Cutting a C₂₁H₁₅ cation with four hexagons into fragments: lower bounds in the Hubbard model

The neutral parent is C₂₁H₁₅, with the SMILES [CH2]c1cccc2ccc3cc4ccccc4c(C=C)c3c12. Its 21 carbons, numbered in that order, have one π orbital each, and the 24 bonds are 1–2–…–19, 20–21, 2–21, 6–21, 9–20, 11–16 and 17–20. The Hamiltonian is H = −t Σ hᵢⱼ + U Σ nᵢ↑nᵢ↓, where hᵢⱼ = Σσ (c†ᵢσ cⱼσ + h.c.) hops along a bond. Here t = 1 and U = 2, so energies are in units of t.

We bound E₀, the lowest energy of this finite lattice model with 20 π electrons, using interacting pieces of at most six atoms.

Bounds are rounded outwards (lower ones down, upper ones up), unless marked “about”. Gaps and percentages come from the printed numbers.

From above, the best determinant found, which breaks spin symmetry with |n↑ − n↓| up to 0.60, gives −18.797 and a matrix-product state of bond dimension 300 gives E₀ ≤ −20.144, with a hopping energy of −26.9. For a lower bound, put xᵢ = nᵢ − 1 and qᵢ = xᵢ²/2. Since Σxᵢ = −1, the on-site terms equal 2Σqᵢ − 1, and any multiple μ(Σxᵢ + 1) can be subtracted. If H is cut into pieces, E₀ is at least the sum of their lowest eigenvalues, each taken over all electron numbers N and spins S (Anderson's bound).

Start with the bonds. Each term is shared equally among those of the 24 pieces that contain it. Here μ = −1.8, which leaves a constant of 0.8. Like pieces share a row.

piece | how many | N, S | energy ≥
−h₁₂ + 2q₁ + (2/3)q₂ + 1.8x₁ + 0.6x₂ | 1 | 2, 0 | −1.622
−h₂₃ + (2/3)q₂ + q₃ + 0.6x₂ + 0.9x₃ | 9 | 2, 0 | −1.641
−h₂,₂₁ + (2/3)(q₂ + q₂₁) + 0.6(x₂ + x₂₁) | 7 | 2, 0 | −1.695
−h₃₄ + q₃ + q₄ + 0.9(x₃ + x₄) | 6 | 2, 0 | −1.562
−h₁₈,₁₉ + q₁₈ + 2q₁₉ + 0.9x₁₈ + 1.8x₁₉ | 1 | 1, 1/2 | −1.620

So E₀ ≥ 0.8 − 1.622 − 9×1.641 − 7×1.695 − 6×1.562 − 1.620 = −38.448. The pieces' ground states disagree: ⟨q₂⟩ is 0.203 in {2, 3} but 0.217 in {1, 2} (the trial state has 0.198). Moving a little of a term to the piece where it contributes the higher energy raises the sum.

The next table tunes the shares, then adds a free-electron piece that spans the whole graph (its minimum is −Σ|one-electron levels|), and then lets overlapping pieces trade terms Sᵢ·Sⱼ, xᵢxⱼ and longer hops that cancel in the sum. Each entry has its own tuned μ. A piece that lies inside a larger one is dropped. A linking piece is a bond that those rings miss, with its neighbours if that makes at most six.

pieces | how many | atoms in each | equal | tuned | free piece | trades | gap/hopping energy | seconds
bonds | 24 | 2 | −38.42 | −38.19 | −25.98 | −25.98 | 22% | 4.3
stars (an atom and its neighbours) | 19 | 3–4 | −24.41 | −22.89 | −22.70 | −22.44 | 8.5% | 6.8
connected triples | 35 | 3 | −27.23 | −26.08 | −23.70 | −23.46 | 12% | 21
hexagons with linking pieces | 6 | 4–6 | −23.93 | −23.27 | −22.29 | −21.95 | 6.7% | 21
connected sets of four | 60 | 4 | −27.63 | −22.64 | −22.47 | −21.81 | 6.2% | 110
bonds with all their neighbours | 22 | 4–6 | −24.67 | −22.38 | −22.20 | −21.20 | 3.9% | 88

For the bonds with all their neighbours, the three steps remove 51%, 4% and 22% of the equal shares' gap. The connected sets of four end above the hexagons with linking pieces, although the latter have up to six atoms. Without the free piece, the tuned bonds do worse than simply dropping U, which gives about −28.36.

Here is a whole certificate on the hexagons with linking pieces, with the shares from the column “free piece” rounded. Here μ = −0.6, which leaves a constant of −0.4. A piece's slack is its mean in the trial state less its bound.

piece | copies | N, S | energy ≥ | slack
−0.9h₁₂ − 0.5h₂₃ − 0.55h₂,₂₁ + 2q₁ + 1.75q₂ + 0.05q₃ + 0.25q₂₁ + 0.65x₁ + 0.4x₂ + 0.05x₂₁ | 1 | 3, 1/2 | −1.663 | 0.090
−0.35h₂₃ − 0.1h₂,₂₁ − 0.95h₃₄ − 0.9h₄₅ − 0.5h₅₆ − 0.2h₆,₂₁ + 0.25q₂ + 1.95q₃ + 2(q₄ + q₅) + 1.05q₆ + 0.6q₂₁ + 0.15x₂ + 0.55(x₃ + x₄ + x₅) + 0.2x₆ + 0.1x₂₁ | 1 | 6, 0 | −2.464 | 0.256
−0.55(h₆₇ + h₈₉) − 0.25(h₆,₂₁ + h₉,₂₀) − 0.8h₇₈ − 0.3h₂₀,₂₁ + 0.95q₆ + 2(q₇ + q₈) + 1.25q₉ + 1.15(q₂₀ + q₂₁) + 0.35(x₆ + x₉) + 0.55(x₇ + x₈) + 0.4x₂₀ + 0.45x₂₁ | 1 | 6, 0 | −1.991 | 0.485
−0.4(h₉,₁₀ + h₁₀,₁₁) − 0.1(h₉,₂₀ + h₁₁,₁₆) − 0.05(h₁₆,₁₇ + h₁₇,₂₀) + 0.75(q₉ + q₁₁) + 2q₁₀ + 0.2q₁₆ + 0.1q₁₇ + 0.3q₂₀ + 0.15x₉ + 0.45x₁₀ + 0.1x₁₁ + 0.05(x₁₆ + x₁₇ + x₂₀) | 1 | 6, 0 | −0.751 | 0.292
−0.55(h₁₁,₁₂ + h₁₅,₁₆) − 0.25h₁₁,₁₆ − 0.9(h₁₂,₁₃ + h₁₄,₁₅) − 0.95h₁₃,₁₄ + 1.25q₁₁ + 2(q₁₂ + q₁₃ + q₁₄ + q₁₅) + 1.35q₁₆ + 0.45x₁₁ + 0.55(x₁₂ + x₁₃ + x₁₄ + x₁₅) + 0.4x₁₆ | 1 | 6, 0 | −3.320 | 0.289
−0.35(h₁₆,₁₇ + h₁₇,₂₀) − 0.75h₁₇,₁₈ − 0.9h₁₈,₁₉ + 0.45q₁₆ + 1.9q₁₇ + 2(q₁₈ + q₁₉) + 0.55q₂₀ + 0.1(x₁₆ + x₂₀) + 0.4x₁₇ + 0.55(x₁₈ + x₁₉) | 1 | 5, 1/2 | −1.892 | 0.233
−0.1(h₁₂ + h₄₅ + h₁₂,₁₃ + h₁₄,₁₅ + h₁₈,₁₉) − 0.15h₂₃ − 0.35h₂,₂₁ − 0.05(h₃₄ + h₁₃,₁₄) − 0.5h₅₆ − 0.45(h₆₇ + h₈₉ + h₁₁,₁₂ + h₁₅,₁₆) − 0.55h₆,₂₁ − 0.2h₇₈ − 0.6(h₉,₁₀ + h₁₀,₁₁ + h₁₆,₁₇ + h₁₇,₂₀) − 0.65(h₉,₂₀ + h₁₁,₁₆) − 0.25h₁₇,₁₈ − 0.7h₂₀,₂₁ − 0.05x₁ + 0.05(x₂ + x₃ + x₄ + x₅ + x₆ + x₇ + x₈ + x₁₁ + x₁₂ + x₁₃ + x₁₄ + x₁₅ + x₁₆ + x₁₈ + x₁₉ + x₂₀) + 0.1x₉ + 0.15(x₁₀ + x₁₇) | 1 | free | −9.900 | 0.590

So E₀ ≥ −0.4 − 1.663 − 2.464 − 1.991 − 0.751 − 3.320 − 1.892 − 9.900 = −22.381. The slacks add up to 2.235, which is this certificate's gap up to rounding, and 26% of that lies in the free piece. The best entry in the table of all the cuts gives −21.20 ≤ E₀ ≤ −20.144.